Raising a lower bound with T1 and T2 operators, a few at a time: one C–N π bond and one C–N σ bond of carbodiimide with its N1–C and C–N3 bonds stretched to 1.60 Å

Carbodiimide (CH₂N₂, SMILES N=C=N, with its heavy atoms numbered from the left), with its N1–C and C–N3 bonds stretched from 1.20 to 1.60 Å. We keep 4 electrons in 4 localized RHF/6-31G* orbitals, and freeze the other 18. Filled in the mean field: 1 = σ(N1–C), 2 = π(C–N3). Empty: 3 = π*(C–N3), 4 = σ*(N1–C).

Let a_p and b_p remove an up and a down electron from orbital p, and E_pq = a_p†a_q + b_p†b_q. Then H = Σ h_pq E_pq + ½ Σ (pq|rs) (E_pq E_rs − δ_qr E_ps) is defined by these rounded integrals, with h_pq = h_qp and (pq|rs) = (qp|rs) = (rs|pq). Any others are set to zero. That can drop small repulsion integrals, apart from their mean field, which we add to h. With that and the rounding, this H is only a model of the active space. Energies are in millihartree.
h11 = −2013, h22 = −1493, h33 = −1454, h44 = −1204, h12 = 19, h13 = 6, h14 = 130, h23 = −93, h24 = 3, h34 = 28
(11|11) = 654, (11|22) = 280, (11|33) = 446, (11|44) = 611, (22|22) = 517, (22|33) = 413, (22|44) = 260, (33|33) = 505, (33|44) = 414, (44|44) = 663
(12|12) = 9, (13|13) = 38, (14|14) = 160, (23|23) = 120, (24|24) = 6, (34|34) = 26
(11|12) = −9, (11|13) = −4, (11|14) = −29, (11|23) = 101, (11|24) = −15, (11|34) = 24, (22|12) = 5, (22|13) = −2, (22|14) = −53, (22|23) = −92, (22|24) = 17, (22|34) = −6, (33|12) = −3, (33|13) = −13, (33|14) = −85, (33|23) = 50, (33|24) = 5, (33|34) = 15, (44|12) = −12, (44|13) = −2, (44|14) = 60, (44|23) = 87, (44|24) = −18, (44|34) = 26
(12|13) = 16, (12|14) = −10, (12|23) = −3, (12|24) = −4, (12|34) = −13, (13|23) = −4, (13|24) = −11, (13|34) = −26, (14|23) = −28, (14|24) = −5, (14|34) = 8, (23|24) = −11, (23|34) = 12, (24|34) = 7

E₀ is the lowest energy of this finite-basis H for N↑ = 2 up and N↓ = 2 down electrons. Write u_p = a_p†a_p and d_p = b_p†b_p for the occupations. ⟨H⟩ is linear in the moments, the expectation values of normal-ordered products, which make up the reduced density matrices (RDMs). As H is real, we can take the state to be real, so that a product and its adjoint have the same moment. We also average every state over exchanging up and down, so that ⟨d1⟩ = ⟨u1⟩ and so on. Minimizing ⟨H⟩ over all values of the moments that meet a chosen set of necessary conditions is a semidefinite program, and gives a lower bound (the variational 2-RDM method, or bootstrap).

The N-representability conditions that we impose are:
- Sum rules: ⟨(N↑ − 2)X⟩ = ⟨(N↓ − 2)X⟩ = 0, where X is 1, a_p†a_q or b_p†b_q.
- The square O†O has ⟨O†O⟩ ≥ 0 for every real combination O of the operators in a chosen basis, so that their moment matrix ⟨A†B⟩ is positive semidefinite. It has a block for each way of changing N↑ and N↓, up to exchanging them: a†a (with b†b and 1), a†b, aa, ba, a†a†, a†b†, a and a†. Complete blocks give the P (pair), Q (hole pair) and G (particle–hole) conditions.

For a cubic operator O, the three-body terms cancel in the anticommutator {O†, O} = O†O + OO†, which we take as its square. So ⟨{O†, O}⟩ ≥ 0 is one more condition on the same moments (Erdahl). Cubic operators in the basis get blocks of their own, with entries ⟨{A†, B}⟩. The blocks are a†aa (with b†ba) and b†aa, which if complete give the T2 condition, and aaa and baa, which give T1. As in the T2′ condition, block a†aa can also take linear operators L′ and L″, through ⟨(O + L′)†(O + L′) + (O + L″)(O + L″)†⟩ ≥ 0.

This H is small enough to diagonalize, so we do that first. To make a trial state, we take the main kets of the exact lowest state, and optimize and round their amplitudes. This trial state, which we don't normalize, gives an upper bound. In its kets, pq creates the singlet pair a_p†b_q† + a_q†b_p†, and pp creates a_p†b_p†.
ψ = 1000|11 22⟩ − 212|11 33⟩ − 103|22 44⟩ + 82|11 23⟩ + 30|11 34⟩ − 24|22 33⟩ + 23|33 44⟩ − 22|12 34⟩ + 15|14 22⟩ − 12|11 24⟩ − 11|23 44⟩ − 9|14 33⟩ − 5|11 44⟩ + 5|14 23⟩ + 4|22 34⟩
Its energy is U ≈ −4784.599, and its correlation energy, counted from its first ket, is 46. The orbitals hold 1.97, 1.90, 0.10 and 0.03 electrons. By the gap we mean U minus the lower bound, and by a gain or loss a rise or fall of the lower bound. We also use E₀ to judge our progress and decide when to stop.

We start with every linear and quadratic operator in the basis. The bound is then −4786.771.

At each step we look for single operators or small groups that would rule out the current minimizer, and shortlist them, mainly by cheap estimates that use ψ. We try each candidate by solving again, and keep the one that raises the bound most per operator. Those that we show or work through are picked afterwards: the winner, and a sample that favours large gains and violations. Choices are made before rounding, and ties or very near ties are broken arbitrarily. Gains, losses and computed bounds follow from the rounded gaps, so a very small gain or loss shows as zero. Moments, matrix entries, weights and other diagnostics are each rounded from unrounded values, so they can disagree in the last digits, or show as zero when small. Numbers are computed in floating point unless they are called proved. Proved bounds are rounded outwards, and the windows between them come from the printed numbers, as do percentages. By the minimizer we mean the optimal moments, taken near their analytic centre if they aren't unique.

The dual solution is a certificate: it writes ⟨H⟩ as the bound plus nonnegative terms, such as weighted squares. A term's slack is its value in ψ, so the slacks add up to the gap and show where the bound, or ψ, falls short. In a tight certificate, an operator's square can therefore have a large weight only if the operator nearly annihilates ψ. A certificate's split into squares isn't unique, so squares that we quote in different places can come from different splits. If a square averages to −v at the minimizer, forcing it up to zero should raise the bound by about kv²/2, where k is its stiffness. A new operator often gains more than that, since it allows other squares too. One extra solve gives the stiffness of every square: 1/k = gᵀ(∇²Φ)⁻¹g, where g is the gradient of that average with respect to the independent moments, and Φ = −μ Σ log det is the interior-point solver's barrier, summed over the blocks and scalar inequalities, at the central path's point with μ = gap/200.

Step 1. The gap is 2.172. We try 22 candidates, and show 9.
(a) The minimizer has ⟨u4⟩ = 0.0142 (0.0130 in ψ). For A = b4a4a1,
⟨{A†, A}⟩ = 1 − ⟨u1⟩ − 2⟨u4⟩ + ⟨u1u4⟩ + ⟨u1d4⟩ + ⟨u4d4⟩ = −0.00015
So O = A has ⟨{O†, O}⟩ = −0.00015, against 0.00056 in ψ.
Adding b4a4a1 would give the enlarged matrix the lowest eigenvalue −0.00015, whose eigenvector's square has stiffness 940000, which suggests a gain of 0.011. It gains 0.023.
(b) The minimizer has ⟨u3d4⟩ = 0.0049 (0.0027 in ψ) and ⟨u2u3⟩ = 0.0003 (0.0010 in ψ). For A = b4†a3a2,
⟨{A†, A}⟩ = ⟨u4⟩ + ⟨u2u3⟩ − ⟨u2d4⟩ − ⟨u3d4⟩ = −0.00015
So O = A has ⟨{O†, O}⟩ = −0.00015, against 0.00056 in ψ.
Adding b4†a3a2 would give eigenvalue −0.00015 and stiffness 940000, so we expect 0.011. It gains 0.023.
(c) The minimizer has ⟨a1†b3†b4a2⟩ = 0.0095 (0.0064 in ψ; coefficient −52 in ⟨H⟩, counting every term with this moment) and ⟨a1†b2†b1a2⟩ = 0.0004 (0.0011 in ψ; coefficient 18 in ⟨H⟩). For A = b2†a3a2, B = b1†a3a1 and C = b1†a4a2,
⟨{A†, A}⟩ = ⟨u2⟩ + ⟨u2u3⟩ − ⟨u2d2⟩ − ⟨u2d3⟩ = 0.0005
⟨{A†, B}⟩ = −⟨a1†b2†b1a2⟩ = −0.0004, ⟨{B†, B}⟩ = ⟨u1⟩ + ⟨u1u3⟩ − ⟨u1d1⟩ − ⟨u1d3⟩ = 0.0009
⟨{A†, C}⟩ = −⟨a1†b3†b4a2⟩ = −0.0095, ⟨{B†, C}⟩ = ⟨a1†a3†a4a2⟩ = 0.0090, ⟨{C†, C}⟩ = ⟨u1⟩ − ⟨u1d2⟩ − ⟨u1d4⟩ + ⟨u2u4⟩ = 0.058
So O = A − 0.8B + 0.3C has ⟨{O†, O}⟩ = −0.0031, against 0.0021 in ψ.
Adding b1†a3a1, b1†a4a2 and b2†a3a2 would give eigenvalue −0.0018 and stiffness 190000, so we expect 0.31. They gain 0.298, though none of them helps alone.
Gains from other candidates: b1†a4a1 and b2†a3a1 → 0.439; b1†a4a1, b2†a3a1 and b2†a4a2 → 0.469; b1†a4a1 and b3†a2a1 → 0.256; b1†a4a1 and b3†a3a1 → 0.222; b2a3a1, b1a3a2 and b2a4a2 → 0.469; b1a3a2 and b2a4a2 → 0.439.
We keep b1†a4a1 and b2†a3a1. The new certificate has b2†a3a1 in the square of b1†a4a1 + 0.13 b2†a3a1, with weight 426.

Step 2. The gap is 1.733. We try 28 candidates, and show 6.
Terms with most slack, taking at most one from each block: the square of u3 + d3 + 0.94 u2 − 1.85 + … with weight 105 has 0.48; the square of a1†b1† + 0.12 a2†b2† + 0.1 a4†b4† − 0.08 a1†b4† + … with weight 528 has 0.15.
The off-diagonal moments that lower the minimizer's energy most, relative to ψ, are ⟨a1†b2†b3a4⟩ = 0.037 (0.025 in ψ; coefficient −112 in ⟨H⟩), ⟨a1†b1†b3a3⟩ = −0.037 (−0.022 in ψ; coefficient 76 in ⟨H⟩), ⟨a1†b1†b4a4⟩ = −0.1044 (−0.1020 in ψ; coefficient 320 in ⟨H⟩) and ⟨a2†b2†b3a3⟩ = −0.2016 (−0.1996 in ψ; coefficient 240 in ⟨H⟩).
For A = b1†a4a1, B = b1†a3a2 and C = b2†a3a1,
⟨{A†, A}⟩ = ⟨u1⟩ + ⟨u1u4⟩ − ⟨u1d1⟩ − ⟨u1d4⟩ = 0.00089
⟨{A†, B}⟩ = ⟨a1†a4†a3a2⟩ = 0.00052, ⟨{B†, B}⟩ = ⟨u1⟩ − ⟨u1d2⟩ − ⟨u1d3⟩ + ⟨u2u3⟩ = 0.00114
⟨{A†, C}⟩ = −⟨a1†b3†b4a2⟩ = −0.0068, ⟨{B†, C}⟩ = −⟨a1†b1†b2a2⟩ = −0.0071, ⟨{C†, C}⟩ = ⟨u2⟩ + ⟨u1u3⟩ − ⟨u1d2⟩ − ⟨u2d3⟩ = 0.051
So O = A + 0.8B + 0.2C has ⟨{O†, O}⟩ = −0.00050, against 0.00063 in ψ.
Adding b1†a3a2 would give eigenvalue −0.00033 and stiffness 410000, so we expect 0.022. It gains 0.045.
Other candidates:
add | lowest eigenvector of the enlarged matrix | eigenvalue −v | eigenvector's square in ψ | k | kv²/2 | gain
b1†a3a2, b2†a4a2, b3†a4a2 | 0.7 b2†a4a2 − 0.5 b1†a4a1 − 0.4 b1†a3a2 + 0.3 b3†a4a2 + … | −0.0021 | 0.00078 | 140000 | 0.31 | 0.387
b1†a4a2 | b1†a4a1 + 0.1 b2†a3a1 − 0.04 b1†a4a2 | −0.000086 | 0.00016 | 4900000 | 0.018 | 0.027
b2†a4a2, b3†a4a2 | 0.8 b2†a4a2 − 0.5 b1†a4a1 + 0.3 b3†a4a2 − 0.2 b2†a3a1 | −0.0017 | 0.00076 | 100000 | 0.14 | 0.210
b3†a3a1 | b1†a4a1 + 0.2 b3†a3a1 + 0.06 b2†a3a1 | −0.000088 | 0.00033 | 1600000 | 0.006 | 0.016
b1a3a1, b1a4a1, b3a4a2 | 0.9 b1a4a1 − 0.3 b3a4a2 + 0.1 b1a3a1 | −0.00078 | 0.00046 | 970000 | 0.30 | 0.244
We keep b1†a3a2, b2†a4a2 and b3†a4a2.

Step 3. The gap is 1.346. We try 27 candidates, and show 9.
Slack in each block or other part of the certificate, leaving out any that rounds to zero: a†a 0.58, a†b 0.11, aa 0.04, ba 0.20, a†a† 0.04, a†b† 0.14, b†aa 0.24.
The minimizer has ⟨u2a1†a3⟩ = −0.0008 (−0.0002 in ψ; coefficient 4 in ⟨H⟩). For A = b1†a2a1, B = b1†a3a2 and C = b2†a3a1,
⟨{A†, A}⟩ = ⟨u1⟩ + ⟨u1u2⟩ − ⟨u1d1⟩ − ⟨u1d2⟩ = −0.00006
⟨{A†, B}⟩ = ⟨d1a1†a3⟩ − ⟨u2a1†a3⟩ = 0.00036, ⟨{B†, B}⟩ = ⟨u1⟩ − ⟨u1d2⟩ − ⟨u1d3⟩ + ⟨u2u3⟩ = 0.0016
⟨{A†, C}⟩ = −⟨a1†b3†b2a2⟩ = 0.0004, ⟨{B†, C}⟩ = −⟨a1†b1†b2a2⟩ = −0.0071, ⟨{C†, C}⟩ = ⟨u2⟩ + ⟨u1u3⟩ − ⟨u1d2⟩ − ⟨u2d3⟩ = 0.052
So O = A − 0.5B − 0.1C has ⟨{O†, O}⟩ = −0.00029, against 0.00037 in ψ.
Adding b1†a2a1 would give eigenvalue −0.00036 and stiffness 160000, so we expect 0.010. It gains 0.013.
Other candidates:
add | eigenvector | −v | in ψ | k | kv²/2 | gain
b1†a3a1 | 0.5 b1†a3a2 − 0.5 b2†a4a2 − 0.4 b1†a3a1 + 0.4 b1†a4a1 + … | −0.00049 | 0.00077 | 310000 | 0.037 | 0.062
b1†a4a2 | 0.7 b1†a3a2 + 0.4 b1†a4a1 − 0.4 b2†a4a2 − 0.1 b1†a4a2 + … | −0.0012 | 0.00054 | 380000 | 0.27 | 0.322
b2†a2a1 | 0.8 b1†a4a1 + 0.4 b2†a2a1 − 0.4 b2†a4a2 + 0.3 b2†a3a1 + … | −0.00017 | 0.00021 | 290000 | 0.004 | 0.011
b2†a3a2 | 0.6 b2†a3a2 − 0.6 b2†a4a2 + 0.5 b1†a3a2 + 0.2 b2†a3a1 + … | −0.0014 | 0.00063 | 110000 | 0.11 | 0.132
b3†a4a3 | 0.6 b2†a4a2 + 0.5 b3†a4a3 − 0.4 b1†a3a2 − 0.4 b1†a4a1 + … | −0.00032 | 0.00041 | 100000 | 0.005 | 0.013
b4†a4a1 | 0.7 b1†a4a1 − 0.5 b2†a4a2 + 0.3 b1†a3a2 − 0.3 b4†a4a1 + … | −0.00017 | 0.00052 | 1000000 | 0.014 | 0.038
b1a3a1, b1a4a3 | b1a4a3 + 0.06 b1a3a1 | −0.00028 | 0.00011 | 590000 | 0.023 | 0.025
b1a4a3 | b1a4a3 | −0.000061 | 0.00033 | 540000 | 0.001 | 0.001
We keep b1†a4a2, which takes two electrons from π(C–N3) and σ*(N1–C) and puts one into σ(N1–C).

Step 4. The gap is 1.024. We try 25 candidates, and show 9.
Terms with most slack: the square of u2 + d2 + 0.93 u3 − 1.87 + … with weight 107 has 0.29; the square of b1†a4a1 + 0.91 b1†a3a2 − 0.53 b2†a4a2 + 0.34 b2†a3a1 + … with weight 239 has 0.11; the square of a2†b2† + 0.26 a1†b1† − 0.21 a2†b3† − 0.21 a3†b2† + … with weight 385 has 0.08.
(a) The minimizer has ⟨a1†b3†b4a3⟩ = 0.0030 (0.0019 in ψ; coefficient −104 in ⟨H⟩). For A = b1†a4a1, B = b3†a3a1 and C = b3†a4a2,
⟨{A†, A}⟩ = ⟨u1⟩ + ⟨u1u4⟩ − ⟨u1d1⟩ − ⟨u1d4⟩ = 0.00113
⟨{A†, B}⟩ = −⟨a1†b3†b4a3⟩ = −0.00304, ⟨{B†, B}⟩ = ⟨u3⟩ + ⟨u1u3⟩ − ⟨u1d3⟩ − ⟨u3d3⟩ = 0.0088
⟨{A†, C}⟩ = −⟨a1†b2†b1a3⟩ = 0.0005, ⟨{B†, C}⟩ = ⟨a1†a3†a4a2⟩ = 0.0088, ⟨{C†, C}⟩ = ⟨u3⟩ + ⟨u2u4⟩ − ⟨u2d3⟩ − ⟨u3d4⟩ = 0.051
So O = A + 0.4B − 0.1C has ⟨{O†, O}⟩ = −0.00019, against 0.00064 in ψ.
Adding b3†a3a1 would give eigenvalue −0.00041 and stiffness 450000, so we expect 0.038. It gains 0.064.
(b) The minimizer has ⟨d2a3†a4⟩ = −0.0024 (−0.0014 in ψ; coefficient −24 in ⟨H⟩) and ⟨a1†a3†a4a2⟩ = 0.0088 (0.0067 in ψ; coefficient 60 in ⟨H⟩). For A = b2†a4a2, B = b2†a3a2, C = b3†a4a2 and D = b2†a3a1,
⟨{A†, A}⟩ = ⟨u2⟩ + ⟨u2u4⟩ − ⟨u2d2⟩ − ⟨u2d4⟩ = 0.00816
⟨{A†, B}⟩ = ⟨u2a3†a4⟩ − ⟨d2a3†a4⟩ = 0.00166, ⟨{B†, B}⟩ = ⟨u2⟩ + ⟨u2u3⟩ − ⟨u2d2⟩ − ⟨u2d3⟩ = 0.0020
⟨{A†, C}⟩ = ⟨a2†a3⟩ − ⟨d2a2†a3⟩ − ⟨d4a2†a3⟩ = −0.01774, ⟨{B†, C}⟩ = −⟨a2†b4†b3a3⟩ = −0.0013, ⟨{C†, C}⟩ = ⟨u3⟩ + ⟨u2u4⟩ − ⟨u2d3⟩ − ⟨u3d4⟩ = 0.0506
⟨{A†, D}⟩ = ⟨a1†a3†a4a2⟩ = 0.00882, ⟨{B†, D}⟩ = ⟨u3a1†a2⟩ − ⟨d2a1†a2⟩ = −0.0012, ⟨{C†, D}⟩ = 0, ⟨{D†, D}⟩ = ⟨u2⟩ + ⟨u1u3⟩ − ⟨u1d2⟩ − ⟨u2d3⟩ = 0.0513
So O = A − 0.6B + 0.3C − 0.2D has ⟨{O†, O}⟩ = −0.00050, against 0.0011 in ψ.
Adding b2†a3a2 would give eigenvalue −0.00066 and stiffness 66000, so we expect 0.014. It gains 0.018.
Gains from other candidates: b2†a2a1 → 0.030; b2†a4a1 → 0.035; b2†a4a3 → 0.036; b3†a2a1 → 0.055; b3†a3a2 → 0.005; b4†a3a2 → 0.020; b1a3a1 and b1a4a3 → 0.037.
We keep b3†a3a1, which takes two electrons from σ(N1–C) and π*(C–N3) and puts one into π*(C–N3).

Step 5. The gap is 0.960. We try 25 candidates, and show 9.
Slack by part: a†a 0.43, a†b 0.07, aa 0.03, ba 0.14, a†a† 0.03, a†b† 0.10, b†aa 0.16.
Off the diagonal, the energy is lowered most by ⟨a1†b2†b3a4⟩ = 0.031 (0.025 in ψ; coefficient −112 in ⟨H⟩), ⟨a1†b1†b3a3⟩ = −0.030 (−0.022 in ψ; coefficient 76 in ⟨H⟩) and ⟨a1†b1†b4a4⟩ = −0.1030 (−0.1020 in ψ; coefficient 320 in ⟨H⟩).
The minimizer has ⟨u3⟩ = 0.0527 (0.0513 in ψ) and ⟨u4⟩ = 0.0139 (0.0130 in ψ). For A = b1a4a3 and B = b1a3a1,
⟨{A†, A}⟩ = 1 − ⟨u1⟩ − ⟨u3⟩ − ⟨u4⟩ + ⟨u1d3⟩ + ⟨u1d4⟩ + ⟨u3u4⟩ = −0.00009
⟨{A†, B}⟩ = ⟨a1†a4⟩ − ⟨d1a1†a4⟩ − ⟨u3a1†a4⟩ = −0.0038, ⟨{B†, B}⟩ = 1 − 2⟨u1⟩ − ⟨u3⟩ + ⟨u1u3⟩ + ⟨u1d1⟩ + ⟨u1d3⟩ = 0.058
So O = A + 0.07B has ⟨{O†, O}⟩ = −0.00034, against 0.00011 in ψ.
Adding b1a3a1 and b1a4a3 would give eigenvalue −0.00033 and stiffness 560000, so we expect 0.030. They gain 0.030, and separately they gain 0.000 and 0.002.
Other candidates:
add | eigenvector | −v | in ψ | k | kv²/2 | gain
b1†a2a1 | 0.9 b1†a2a1 − 0.3 b3†a3a1 + 0.2 b1†a4a1 − 0.1 b1†a3a2 + … | −0.00051 | 0.00026 | 160000 | 0.021 | 0.038
b2†a4a1 | 0.8 b2†a4a1 − 0.4 b2†a4a2 + 0.3 b3†a3a1 − 0.2 b3†a4a2 + … | −0.0010 | 0.00020 | 79000 | 0.040 | 0.047
b2†a3a2, b3†a3a2, b4†a3a2 | 0.5 b3†a3a2 + 0.5 b2†a3a2 − 0.5 b4†a3a2 − 0.3 b2†a4a2 + … | −0.0014 | 0.00027 | 76000 | 0.074 | 0.226
b2†a3a2, b4†a4a2 | 0.6 b2†a3a2 − 0.5 b2†a4a2 − 0.5 b4†a4a2 − 0.3 b3†a4a2 + … | −0.0010 | 0.00064 | 75000 | 0.038 | 0.043
b3†a3a2 | 0.6 b3†a3a2 + 0.6 b3†a3a1 + 0.3 b1†a3a2 − 0.2 b2†a3a1 + … | −0.00077 | 0.00051 | 78000 | 0.023 | 0.032
b4†a4a1 | 0.8 b1†a4a1 − 0.4 b2†a4a2 − 0.4 b4†a4a1 + 0.2 b2†a3a1 + … | −0.00019 | 0.00028 | 400000 | 0.007 | 0.029
b4†a3a2 | 0.8 b4†a3a2 + 0.4 b3†a3a1 + 0.3 b1†a3a2 + 0.3 b2†a4a2 + … | −0.00056 | 0.00028 | 420000 | 0.066 | 0.081
b1a2a1, b2a3a2, b3a3a2 | 0.8 b3a3a2 − 0.6 b2a3a2 − 0.03 b1a2a1 | −0.00073 | 0.00025 | 310000 | 0.083 | 0.102
We keep b4†a3a2, which takes two electrons from π(C–N3) and π*(C–N3) and puts one into σ*(N1–C). Since b4†a3a2 takes an electron from the nearly empty π*(C–N3), and its adjoint takes an electron from the nearly empty σ*(N1–C), both nearly annihilate ψ, and its square averages to only 0.0006 there. The new certificate has b4†a3a2 in the square of b4†a3a2 + 0.82 b1†a3a2 + 0.43 b3†a3a1 + 0.17 b1†a4a1 + …, with weight 163, and its cross terms with b4†a3a2 supply 267 of the coefficient 520 of ⟨a1†a4⟩ in ⟨H⟩.

Step 6. The gap is 0.879. We try 24 candidates, and show 8.
(a) The minimizer has ⟨d1a1†a3⟩ = −0.0028 (0.0001 in ψ; coefficient −16 in ⟨H⟩) and ⟨a1†b3†b4a2⟩ = 0.0084 (0.0064 in ψ; coefficient −52 in ⟨H⟩). For A = b1†a4a1, B = b3†a4a1, C = b2†a3a1 and D = b1†a4a2,
⟨{A†, A}⟩ = ⟨u1⟩ + ⟨u1u4⟩ − ⟨u1d1⟩ − ⟨u1d4⟩ = 0.001401
⟨{A†, B}⟩ = ⟨a1†a3⟩ − ⟨d1a1†a3⟩ − ⟨d4a1†a3⟩ = 0.00046, ⟨{B†, B}⟩ = ⟨u3⟩ + ⟨u1u4⟩ − ⟨u1d3⟩ − ⟨u3d4⟩ = 0.00103
⟨{A†, C}⟩ = −⟨a1†b3†b4a2⟩ = −0.00840, ⟨{B†, C}⟩ = −⟨a2†b4†b3a3⟩ = −0.00132, ⟨{C†, C}⟩ = ⟨u2⟩ + ⟨u1u3⟩ − ⟨u1d2⟩ − ⟨u2d3⟩ = 0.0511
⟨{A†, D}⟩ = −⟨d1a1†a2⟩ + ⟨u4a1†a2⟩ = 0.0009, ⟨{B†, D}⟩ = −⟨a1†b1†b3a2⟩ = −0.0022, ⟨{C†, D}⟩ = 0, ⟨{D†, D}⟩ = ⟨u1⟩ − ⟨u1d2⟩ − ⟨u1d4⟩ + ⟨u2u4⟩ = 0.057
So O = A − 0.3B + 0.16C − 0.03D has ⟨{O†, O}⟩ = −0.000078, against 0.00032 in ψ.
Adding b3†a4a1 would give eigenvalue −0.00011 and stiffness 370000, so we expect 0.002. It gains 0.007.
(b) The minimizer has ⟨u3d4⟩ = 0.0043 (0.0027 in ψ) and ⟨a2†b2†b4a4⟩ = 0.004 (−0.005 in ψ; coefficient 12 in ⟨H⟩). For A = b4†a3a2, B = b3†a4a2 and C = b2†a4a3,
⟨{A†, A}⟩ = ⟨u4⟩ + ⟨u2u3⟩ − ⟨u2d4⟩ − ⟨u3d4⟩ = 0.00032
⟨{A†, B}⟩ = −⟨a3†b3†b4a4⟩ = −0.0016, ⟨{B†, B}⟩ = ⟨u3⟩ + ⟨u2u4⟩ − ⟨u2d3⟩ − ⟨u3d4⟩ = 0.0506
⟨{A†, C}⟩ = ⟨a2†b2†b4a4⟩ = 0.0041, ⟨{B†, C}⟩ = −⟨a2†b2†b3a3⟩ = 0.200, ⟨{C†, C}⟩ = ⟨u2⟩ − ⟨u2d3⟩ − ⟨u2d4⟩ + ⟨u3u4⟩ = 0.93
So O = A + 0.3B − 0.07C has ⟨{O†, O}⟩ = −0.00050, against 0.00016 in ψ.
Adding b2†a4a3 would give eigenvalue −0.00083 and stiffness 240000, so we expect 0.083. It gains 0.119.
Gains from other candidates: b1†a4a3, b3†a3a2 and b4†a4a3 → 0.109; b2†a4a1 → 0.058; b2†a3a2 → 0.069; b2†a3a2, b3†a3a2 and b4†a4a2 → 0.156; b4†a3a1 → 0.034; b1a3a1 and b1a4a3 → 0.026.
We keep b2†a4a3, which takes two electrons from π*(C–N3) and σ*(N1–C) and puts one into π(C–N3). To see why b2†a4a2 and b2†a4a3 go together, note that (b2†a4a2)†|11 23⟩ = −(b2†a4a3)†|11 22⟩. These kets have amplitudes 82 and 1000 in ψ, so they cancel in the adjoint of b2†a4a2 + 0.082 b2†a4a3. Its square averages to 0.0013 in ψ, against 0.0077 for b2†a4a2 alone. The new certificate has b2†a4a3 in the square of b1†a3a2 + 0.62 b4†a3a2 + 0.59 b1†a4a1 − 0.39 b2†a4a2 − 0.05 b2†a4a3 + …, with weight 298, and its cross terms with b2†a4a3 supply 18 of the coefficient 64 of ⟨a1†b2†b1a3⟩ in ⟨H⟩.

Step 7. The gap is 0.760. We try 22 candidates, and show 8.
Terms with most slack: the square of u2 + d2 + 0.9 u3 − 1.86 + … with weight 52 has 0.14; the square of b1†a3a2 + 0.83 b1†a4a1 + 0.76 b4†a3a2 − 0.25 b2†a4a2 + … with weight 264 has 0.09; the square of a1†b1 + 0.68 a2†b2 − 0.31 a3†b3 − 0.22 a2†b3 + … with weight 126 has 0.06.
add | eigenvector | −v | in ψ | k | kv²/2 | gain
b1†a2a1 | 0.8 b1†a2a1 + 0.4 b1†a4a1 − 0.2 b3†a3a1 + 0.2 b2†a3a1 + … | −0.00068 | 0.00013 | 140000 | 0.032 | 0.045
b2†a4a1 | 0.7 b2†a4a1 − 0.6 b2†a4a2 + 0.2 b3†a3a1 − 0.1 b3†a4a2 + … | −0.0010 | 0.00015 | 90000 | 0.045 | 0.059
b2†a3a2 | 0.7 b2†a3a2 − 0.5 b4†a3a2 − 0.4 b2†a4a2 − 0.2 b3†a4a2 + … | −0.0013 | 0.00018 | 99000 | 0.084 | 0.101
b3†a4a1 | 0.5 b3†a4a1 − 0.5 b1†a4a1 + 0.5 b3†a3a1 + 0.3 b2†a4a2 + … | −0.00029 | 0.00047 | 150000 | 0.006 | 0.014
b3†a3a2 | 0.6 b3†a3a2 + 0.6 b3†a3a1 + 0.3 b2†a4a2 − 0.3 b2†a3a1 + … | −0.00083 | 0.00049 | 77000 | 0.027 | 0.029
b4†a2a1 | 0.8 b1†a3a2 + 0.3 b3†a3a1 + 0.3 b4†a3a2 − 0.022 b4†a2a1 + … | −0.00032 | 0.00018 | 1600000 | 0.082 | 0.109
b2a4a1, b3a4a1, b1a4a3 | 0.8 b1a4a3 + 0.4 b2a4a1 + 0.3 b3a4a1 | −0.00056 | 0.000058 | 220000 | 0.034 | 0.050
b1a4a2, b1a4a3 | 0.9 b1a4a3 + 0.4 b1a4a2 | −0.00043 | 0.00019 | 220000 | 0.020 | 0.026
We keep b4†a2a1, which takes two electrons from σ(N1–C) and π(C–N3) and puts one into σ*(N1–C).

Step 8. The gap is 0.651. We try 22 candidates, and show 7.
Slack by part: a†a 0.25, a†b 0.09, aa 0.02, ba 0.06, a†a† 0.02, a†b† 0.07, b†aa 0.14.
(a) The minimizer has ⟨u4⟩ = 0.0135 (0.0130 in ψ) and ⟨d4a2†a4⟩ = 0.0008 (0.0001 in ψ; coefficient −72 in ⟨H⟩). For A = b4a4a1, B = b2a4a1 and C = b3a4a1,
⟨{A†, A}⟩ = 1 − ⟨u1⟩ − 2⟨u4⟩ + ⟨u1u4⟩ + ⟨u1d4⟩ + ⟨u4d4⟩ = 0.0006
⟨{A†, B}⟩ = −⟨a2†a4⟩ + ⟨d1a2†a4⟩ + ⟨d4a2†a4⟩ = 0.0011, ⟨{B†, B}⟩ = 1 − ⟨u1⟩ − ⟨u2⟩ − ⟨u4⟩ + ⟨u1u4⟩ + ⟨u1d2⟩ + ⟨u2d4⟩ = 0.0014
⟨{A†, C}⟩ = −⟨a3†a4⟩ + ⟨d1a3†a4⟩ + ⟨d4a3†a4⟩ = 0.0006, ⟨{B†, C}⟩ = −⟨a2†a3⟩ + ⟨d1a2†a3⟩ + ⟨d4a2†a3⟩ = −0.0011, ⟨{C†, C}⟩ = 1 − ⟨u1⟩ − ⟨u3⟩ − ⟨u4⟩ + ⟨u1u4⟩ + ⟨u1d3⟩ + ⟨u3d4⟩ = 0.0017
So O = A − 0.8B − 0.6C has ⟨{O†, O}⟩ = −0.0014, against 0.0015 in ψ.
Adding b2a4a1, b3a4a1 and b4a4a1 would give eigenvalue −0.00071 and stiffness 160000, so we expect 0.040. They gain 0.040, though none of them helps alone.
(b) The minimizer has ⟨a1†b1†b3a3⟩ = −0.0255 (−0.0224 in ψ; coefficient 76 in ⟨H⟩). For A = b1†a3a2, B = b1†a4a2, C = b3†a2a1 and D = b4†a2a1,
⟨{A†, A}⟩ = ⟨u1⟩ − ⟨u1d2⟩ − ⟨u1d3⟩ + ⟨u2u3⟩ = 0.00154
⟨{A†, B}⟩ = −⟨d1a3†a4⟩ + ⟨u2a3†a4⟩ = 0.00649, ⟨{B†, B}⟩ = ⟨u1⟩ − ⟨u1d2⟩ − ⟨u1d4⟩ + ⟨u2u4⟩ = 0.0574
⟨{A†, C}⟩ = ⟨a1†b1†b3a3⟩ = −0.0255, ⟨{B†, C}⟩ = ⟨a1†b1†b4a3⟩ = 0.004, ⟨{C†, C}⟩ = ⟨u3⟩ + ⟨u1u2⟩ − ⟨u1d3⟩ − ⟨u2d3⟩ = 0.93
⟨{A†, D}⟩ = ⟨a1†b1†b4a3⟩ = 0.0041, ⟨{B†, D}⟩ = ⟨a1†b1†b4a4⟩ = −0.103, ⟨{C†, D}⟩ = ⟨a3†a4⟩ − ⟨d1a3†a4⟩ − ⟨d2a3†a4⟩ = 0.00, ⟨{D†, D}⟩ = ⟨u4⟩ + ⟨u1u2⟩ − ⟨u1d4⟩ − ⟨u2d4⟩ = 0.94
So O = A − 0.15B + 0.03C − 0.02D has ⟨{O†, O}⟩ = −0.00025, against 0.000029 in ψ.
Adding b3†a2a1 would give eigenvalue −0.00085 and stiffness 470000, so we expect 0.17. It gains 0.263.
Gains from other candidates: b1†a2a1 → 0.077; b2†a2a1 → 0.056; b2†a4a1 → 0.105; b2†a3a2 → 0.126; b3†a4a1 → 0.005.
We keep b3†a2a1, which takes two electrons from σ(N1–C) and π(C–N3) and puts one into π*(C–N3). The new certificate has b3†a2a1 in the square of b1†a3a2 − 0.63 b1†a4a1 + 0.27 b2†a4a2 + 0.06 b3†a2a1 + …, with weight 454, and its cross terms with b3†a2a1 supply 51 of the coefficient 76 of ⟨a1†b1†b3a3⟩ in ⟨H⟩.

Step 9. The gap is 0.388. We try 22 candidates, and show 9.
Slack by part: a†a 0.212, a†b 0.097, ba 0.030, a†b† 0.021, b†aa 0.028.
Terms with most slack: the square of a2†a3 + b2†b3 − 0.77 u2 + 1.38 + … with weight 40 has 0.08; the square of a1†b1 − 0.63 a2†b3 + 0.45 a2†b2 + 0.43 a2†b4 + … with weight 71 has 0.07; the square of b3a3 + 0.93 b4a4 − 0.59 b4a3 − 0.59 b3a4 + … with weight 8.9 has 0.016.
(a) For A = b1†a2a1 and B = b1†a4a2,
⟨{A†, A}⟩ = ⟨u1⟩ + ⟨u1u2⟩ − ⟨u1d1⟩ − ⟨u1d2⟩ = −0.00002
⟨{A†, B}⟩ = ⟨d1a1†a4⟩ − ⟨u2a1†a4⟩ = 0.0039, ⟨{B†, B}⟩ = ⟨u1⟩ − ⟨u1d2⟩ − ⟨u1d4⟩ + ⟨u2u4⟩ = 0.059
So O = A − 0.07B has ⟨{O†, O}⟩ = −0.00028, against 0.00011 in ψ.
Adding b1†a2a1 would give eigenvalue −0.00061 and stiffness 250000, so we expect 0.047. It gains 0.070.
(b) The minimizer has ⟨u3⟩ = 0.0521 (0.0513 in ψ) and ⟨u4⟩ = 0.0135 (0.0130 in ψ). For A = b1a4a3, B = b2a4a1 and C = b3a4a1,
⟨{A†, A}⟩ = 1 − ⟨u1⟩ − ⟨u3⟩ − ⟨u4⟩ + ⟨u1d3⟩ + ⟨u1d4⟩ + ⟨u3u4⟩ = 0.0000
⟨{A†, B}⟩ = ⟨a1†b2†b1a3⟩ = −0.0005, ⟨{B†, B}⟩ = 1 − ⟨u1⟩ − ⟨u2⟩ − ⟨u4⟩ + ⟨u1u4⟩ + ⟨u1d2⟩ + ⟨u2d4⟩ = 0.0015
⟨{A†, C}⟩ = ⟨a1†b3†b1a3⟩ = −0.0006, ⟨{B†, C}⟩ = −⟨a2†a3⟩ + ⟨d1a2†a3⟩ + ⟨d4a2†a3⟩ = −0.0010, ⟨{C†, C}⟩ = 1 − ⟨u1⟩ − ⟨u3⟩ − ⟨u4⟩ + ⟨u1u4⟩ + ⟨u1d3⟩ + ⟨u3d4⟩ = 0.0016
So O = A + 0.5B + 0.5C has ⟨{O†, O}⟩ = −0.00083, against 0.00016 in ψ.
Adding b2a4a1, b3a4a1 and b1a4a3 would give eigenvalue −0.00059 and stiffness 270000, so we expect 0.047. They gain 0.062, and separately they gain 0.000, 0.000 and 0.001.
Gains from other candidates: b1†a3a1 → 0.021; b2†a3a2 → 0.063; b3†a4a1 → 0.012; b3†a3a2 → 0.026; b4†a4a1 → 0.016; b4†a4a3 → 0.031; b1a3a1 and b1a4a3 → 0.029.
We keep b1†a2a1, which takes two electrons from σ(N1–C) and π(C–N3) and puts one into σ(N1–C). The new certificate has b1†a2a1 in the square of b1†a2a1 − 0.11 b4†a3a2 + 0.08 b1†a4a1 − 0.05 b1†a4a2 + 0.011 b4†a2a1 + …, with weight 236, and its cross terms with b1†a2a1 supply −29 of the coefficient −116 of ⟨d1a1†a4⟩ in ⟨H⟩.

Step 10. The gap is 0.318. We try 22 candidates, and show 8.
(a) The minimizer has ⟨u3⟩ = 0.0520 (0.0513 in ψ) and ⟨u4⟩ = 0.01334 (0.01302 in ψ). For A = b1a4a3, B = b2a4a1 and C = b3a4a1,
⟨{A†, A}⟩ = 1 − ⟨u1⟩ − ⟨u3⟩ − ⟨u4⟩ + ⟨u1d3⟩ + ⟨u1d4⟩ + ⟨u3u4⟩ = 0.0003
⟨{A†, B}⟩ = ⟨a1†b2†b1a3⟩ = −0.00057, ⟨{B†, B}⟩ = 1 − ⟨u1⟩ − ⟨u2⟩ − ⟨u4⟩ + ⟨u1u4⟩ + ⟨u1d2⟩ + ⟨u2d4⟩ = 0.0011
⟨{A†, C}⟩ = ⟨a1†b3†b1a3⟩ = −0.00068, ⟨{B†, C}⟩ = −⟨a2†a3⟩ + ⟨d1a2†a3⟩ + ⟨d4a2†a3⟩ = −0.0010, ⟨{C†, C}⟩ = 1 − ⟨u1⟩ − ⟨u3⟩ − ⟨u4⟩ + ⟨u1u4⟩ + ⟨u1d3⟩ + ⟨u3d4⟩ = 0.0018
So O = A + 0.7B + 0.6C has ⟨{O†, O}⟩ = −0.0010, against 0.00025 in ψ.
Adding b2a4a1, b3a4a1 and b1a4a3 would give eigenvalue −0.00048 and stiffness 260000, so we expect 0.030. They gain 0.034, though none of them helps alone.
(b) The minimizer has ⟨d4a2†a4⟩ = 0.0006 (0.0001 in ψ; coefficient −72 in ⟨H⟩) and ⟨a2†b4†b3a3⟩ = 0.0016 (0.0024 in ψ; coefficient 48 in ⟨H⟩). For A = b4†a3a2, B = b4†a4a3, C = b3†a4a2 and D = b2†a4a3,
⟨{A†, A}⟩ = ⟨u4⟩ + ⟨u2u3⟩ − ⟨u2d4⟩ − ⟨u3d4⟩ = 0.00059
⟨{A†, B}⟩ = −⟨u3a2†a4⟩ + ⟨d4a2†a4⟩ = 0.00063, ⟨{B†, B}⟩ = ⟨u4⟩ + ⟨u3u4⟩ − ⟨u3d4⟩ − ⟨u4d4⟩ = 0.0005
⟨{A†, C}⟩ = −⟨a3†b3†b4a4⟩ = −0.0034, ⟨{B†, C}⟩ = −⟨a2†b4†b3a3⟩ = −0.0016, ⟨{C†, C}⟩ = ⟨u3⟩ + ⟨u2u4⟩ − ⟨u2d3⟩ − ⟨u3d4⟩ = 0.052
⟨{A†, D}⟩ = ⟨a2†b2†b4a4⟩ = −0.0053, ⟨{B†, D}⟩ = ⟨a2†a4⟩ − ⟨d3a2†a4⟩ − ⟨d4a2†a4⟩ = −0.0123, ⟨{C†, D}⟩ = −⟨a2†b2†b3a3⟩ = 0.200, ⟨{D†, D}⟩ = ⟨u2⟩ − ⟨u2d3⟩ − ⟨u2d4⟩ + ⟨u3u4⟩ = 0.93
So O = A − 0.9B + 0.3C − 0.07D has ⟨{O†, O}⟩ = −0.0013, against 0.00031 in ψ.
Adding b4†a4a3 would give eigenvalue −0.00070 and stiffness 150000, so we expect 0.037. It gains 0.044.
Gains from other candidates: b2†a3a2 → 0.041; b2†a3a2, b3†a3a2 and b4†a4a3 → 0.120; b3†a3a2 → 0.034; b3†a4a3 → 0.020; b4†a4a1 → 0.018; b4a2a1 and b4a4a1 → 0.000.
We keep b4†a4a3, which takes two electrons from π*(C–N3) and σ*(N1–C) and puts one into σ*(N1–C).

Step 11. The gap is 0.274. We try 22 candidates, and show 6.
Terms with most slack: the square of a2†a3 + b2†b3 − 0.65 u2 + 1.15 + … with weight 54 has 0.07; the square of a1†b1 + 0.67 a2†b2 − 0.66 a2†b3 + 0.63 a1†b4 + … with weight 60 has 0.040.
add | eigenvector | −v | in ψ | k | kv²/2 | gain
b1†a3a1 | 0.6 b4†a4a3 − 0.6 b1†a3a1 − 0.4 b1†a2a1 − 0.3 b1†a4a1 + … | −0.00012 | 0.000023 | 410000 | 0.003 | 0.016
b2†a3a2, b3†a3a2 | 0.6 b2†a3a2 + 0.6 b3†a3a2 + 0.3 b1†a2a1 − 0.3 b2†a4a2 + … | −0.00072 | 0.00010 | 190000 | 0.049 | 0.076
b2†a3a2, b3†a3a2, b4†a3a1, b4†a4a2 | 0.5 b4†a4a2 − 0.5 b3†a3a2 − 0.5 b2†a3a2 − 0.3 b4†a4a3 + … | −0.0012 | 0.00011 | 82000 | 0.059 | 0.154
b3†a3a2 | 0.5 b1†a2a1 + 0.5 b3†a3a2 − 0.4 b2†a4a2 + 0.3 b4†a4a3 + … | −0.00035 | 0.00024 | 200000 | 0.012 | 0.024
b3†a3a2, b4†a3a1, b4†a4a2 | 0.6 b4†a4a3 + 0.5 b3†a3a2 − 0.5 b4†a4a2 + 0.2 b1†a3a2 + … | −0.00089 | 0.00020 | 100000 | 0.040 | 0.061
b1a3a1, b2a4a1, b3a4a1, b1a4a3 | 0.7 b2a4a1 + 0.5 b1a4a3 + 0.5 b3a4a1 − 0.06 b1a3a1 | −0.00051 | 0.000095 | 230000 | 0.030 | 0.034
We keep b2†a3a2, b3†a3a2, b4†a3a1 and b4†a4a2.

With 17 operators added, the bound is −4784.719 and the gap is 0.120. We stop here, because little is left to gain in this way.

To judge what completing one block would gain, we can add up kv²/2 over the negative eigenvectors that it would have at the last minimizer:
block | lowest eigenvalue | Σ kv²/2 | gain
a†aa | −0.00072 | 0.31 | 0.097
b†aa | −0.00030 | 0.068 | 0.066
aaa | 0 | 0 | 0.000
baa | −0.00030 | 0.068 | 0.066
Completing every cubic block would leave a gap of 0.023.

Call an orbital full if it holds over 1.5 electrons in ψ, empty if under 0.5, and otherwise half-full. This is what the bound loses when a whole class of operators is taken out of the basis, leaving aside the constant and any linear operators:
takes electrons from | puts them into | operators | loss
full, full | full | 1 | 0.061
empty, full | full | 6 | 0.725
empty, empty | full | 1 | 0.056
full, full | empty | 2 | 0.203
empty, full | empty | 6 | 0.416
empty, empty | empty | 1 | 0.014

A cheaper search takes the candidate with the highest score per operator at each step, without trying the others. Let −v be the lowest eigenvalue that the candidate's block would have at the minimizer, and s the average in ψ of that eigenvector's square. From the same start, each score picks up to 13 operators, and stops sooner if it finds no candidate that fits. These are its picks, and the gap after each:
By the violation v: b1†a4a1 and b2†a3a1 → 1.733; b2†a4a2 and b3†a4a2 → 1.523; b1†a3a2 → 1.346; b2†a3a2 → 1.214; b2†a4a1 → 0.995; b3†a2a1 → 0.689; b3†a4a3 → 0.650; b3†a4a1 → 0.604; b4†a4a3 → 0.544; b1†a4a3 → 0.396; b4†a4a1 → 0.328.
By the relative violation v/(v + s): b1†a4a1 and b2†a3a1 → 1.733; b2†a2a1 → 1.722; b1†a3a2 → 1.670; b2†a4a1 → 1.475; b3†a2a1 → 1.039; b2†a3a2 → 0.977; b1†a2a1 → 0.937; b3†a3a2 → 0.857; b1†a4a2 → 0.751; b4†a2a1 → 0.608; b1†a3a1 → 0.339; b4†a4a3 → 0.275.
By their product v²/(v + s): b1†a4a1 and b2†a3a1 → 1.733; b2†a4a2 and b3†a4a2 → 1.523; b1†a3a2 → 1.346; b2†a3a2 → 1.214; b2†a4a1 → 0.995; b3†a2a1 → 0.689; b3†a4a3 → 0.650; b1†a4a2 → 0.572; b3†a3a2 → 0.498; b4†a3a2 → 0.457; b2†a4a3 → 0.296.
By the estimate kv²/2, capped at gap × v/(v + s): b1†a4a1 and b2†a3a1 → 1.733; b1†a3a2, b1†a4a2, b2†a4a2 and b3†a4a2 → 1.024; b3†a3a1 → 0.960; b4†a3a2 → 0.879; b2†a4a3 → 0.760; b2†a3a2 → 0.659; b3†a3a2 → 0.566; b4†a2a1 → 0.404; b3†a2a1 → 0.264.
The search above left 0.274 after 13 operators.

The sum-of-squares certificate for the conditions that we chose, rounded to rational numbers and verified in exact arithmetic, proves E₀ ≥ −4784.720. These are some of its main squares:
weight | operator | slack
310 | a2†b2† − 0.19 a2†b3† − 0.19 a3†b2† + 0.18 a3†b3† + … | 0.002
507 | b1†a3a2 + 0.32 b4†a3a2 − 0.2 b2†a4a2 − 0.15 b4†a4a2 + … | 0.003
498 | b1†a2a1 + 0.35 b4†a4a2 + 0.18 b4†a4a3 + 0.13 b2†a3a2 + … | 0.006
363 | b2†a3a2 + 0.45 b3†a3a2 − 0.39 b4†a4a2 + 0.14 b1†a4a1 + … | 0.009
229 | b4†a4a2 + 0.79 b4†a3a2 + 0.54 b3†a3a1 − 0.25 b4†a4a3 + … | 0.001
142 | b2†a4a2 + 0.37 b4†a3a2 − 0.29 b2†a3a1 − 0.26 b1†a4a1 + … | 0.002
Note that a2†b2†|11 33⟩ = a3†b3†|11 22⟩. These kets have amplitudes −212 and 1000 in ψ, so they cancel in a2†b2† + 0.21 a3†b3†. Its square averages to 0.0018 in ψ, against 0.044 for a2†b2† alone.
Since b1†a3a2 puts an electron into the nearly full σ(N1–C), and its adjoint puts an electron into the nearly full π(C–N3), both nearly annihilate ψ, and its square averages to only 0.0015 there.

With the trial state, we have proved −4784.720 ≤ E₀ ≤ −4784.599, a window of 0.121, or 0.26% of ψ's correlation energy. Our earlier diagonalization gave E₀ ≈ −4784.622, so the lower bound is off by 0.098 and the upper by 0.023.